Orientation of iodogermane in 80 kV/cm and 80 GW/cm²

Treat iodogermane (SMILES [GeH3][I]) as a rigid symmetric top with B = 1.581 GHz. A static field of 80 kV/cm acts on its dipole of 1.7 D, and a nonresonant laser of 80 GW/cm², polarized along that field, acts on its polarizability anisotropy of 4.2 Å³ (B3LYP/def2-SVPD). The coupling is 0.5034 GHz per D·kV/cm and 0.3163 GHz per Å³·GW/cm². In units of B, rounded, with constants dropped and nuclear spin ignored,

H = J² − 43.3 cos θ − 67.2 cos²θ,

where θ is the angle between axis and field. The angular momentum J has projection M = 1 on the field and K = −2 on the axis. Bound the lowest energy E in this sector, and its ⟨cos θ⟩. All claims are about this model, not about experiment.

Bounds, including derived ones and the tabulated min U and max U, are rounded outwards (lower ones down, upper ones up). Slacks come from the printed numbers.

Put c = cos θ and write the state's θ dependence as (1 − c)^(3/2)(1 + c)^(1/2)f(c). Then H takes f to −(1 − c²)f″ + (2 + 6c)f′ + (6 − 43.3c − 67.2c²)f. Dropping the derivatives gives E ≥ −104.50, from c = 1. The field-free state f = 1 has ⟨c⟩ = −1/3 and ⟨c²⟩ = 5/21, so E ≤ 4.44.

For f = exp(∫W dc) the local energy is

U = 6 − 43.3c − 67.2c² + (2 + 6c)W − (1 − c²)(W′ + W²),

and Barta's inequalities put E between its least and greatest values on [−1, 1]. The least is concave in W, so finding a good polynomial W is a convex problem.

W = 7.2 gives U = −31.44 − 0.1c − 15.36c², with minima −46.70 at c = −1 and −46.90 at c = 1.

W = 6.97 + 1.25c gives U = −29.8909 − 16.405c − 11.4316c² + 17.425c³ + 1.5625c⁴, with minima −40.780 at c = −1 and −40.796 at c = 0.77.

W = 7.435 + 1.196c − 0.617c² gives U ≈ −35.60523 − 12.84852c + 2.9616c² + 14.32438c³ − 8.12506c⁴ − 1.47586c⁵ + 0.38069c⁶, with minima −40.3880 at c = −1, −40.3904 at c = 0.72 and −40.3880 at c = 1.

In the table, Ritz's upper bound uses a polynomial f of one degree more than W. Degree 25 gives E ≤ −40.32245825, which is 44.8 below the field-free state's energy. Slack is the distance from min U up to that bound, relative to 44.8. The moments are those of the dual optimum, an uncertified distribution on the lowest points of U.

degree of W | min U | slack | max U | Ritz | ⟨c⟩ | ⟨c²⟩ | time
0 | −46.9 | 15% | −31.4 | −4 | −0.333 | 1.000 | 30 ms
1 | −40.80 | 1.1% | −26 | −17 | 0.677 | 0.618 | 50 ms
2 | −40.391 | 0.15% | −30.6 | −27 | 0.747 | 0.594 | 60 ms
3 | −40.3272 | 0.011% | −34.1 | −34.3 | 0.758 | 0.590 | 90 ms
5 | −40.322543 | 0.00019% | −37.4 | −39.49 | 0.759 | 0.590 | 200 ms
7 | −40.3224611 | 6.4×10⁻⁶% | −38.7 | −40.273 | 0.759 | 0.590 | 300 ms

The state of degree 25 has ⟨c⟩ = 0.759 and ⟨c²⟩ = 0.590. Altogether −40.3224611 ≤ E ≤ −40.32245825, or about −63.75 GHz for iodogermane. Barta's lower bound is closer than Ritz's upper one in every row. The constant W = 43.3/6 would make U flat, and the bound exact, if the cos²θ coupling were W² ≈ 52.1 in place of 67.2.

E is concave in the coupling x = 43.3 of cos θ, with slope −⟨cos θ⟩. Lower bounds on either side (each from its own W), with the Ritz bound at x (rounded up), therefore enclose the slope. W of degree 0 gives E ≥ −57 at x = 13.3 and E ≥ −64 at 73.3, so (−57 + 40)/30 ≤ ⟨cos θ⟩ ≤ (−40 + 64)/30, or −0.6 ≤ ⟨cos θ⟩ ≤ 0.8. W of degree 1 gives E ≥ −34.2 at x = 33.3 and E ≥ −48 at 53.3, so (−34.2 + 40.3)/10 ≤ ⟨cos θ⟩ ≤ (−40.3 + 48)/10, or 0.61 ≤ ⟨cos θ⟩ ≤ 0.77. W of degree 7 gives E ≥ −40.246601 at x = 43.2 and E ≥ −40.398333 at 43.4, so (−40.246601 + 40.322458)/0.1 ≤ ⟨cos θ⟩ ≤ (−40.322458 + 40.398333)/0.1, or 0.75857 ≤ ⟨cos θ⟩ ≤ 0.75875. The mean dipole of iodogermane along the field is between 1.28956 and 1.28988 D.

Gaps and ratios use the printed bounds unless stated. Intermediate decimals and uncertified values are each rounded from full precision. The final lower bound is the table's at degree 7.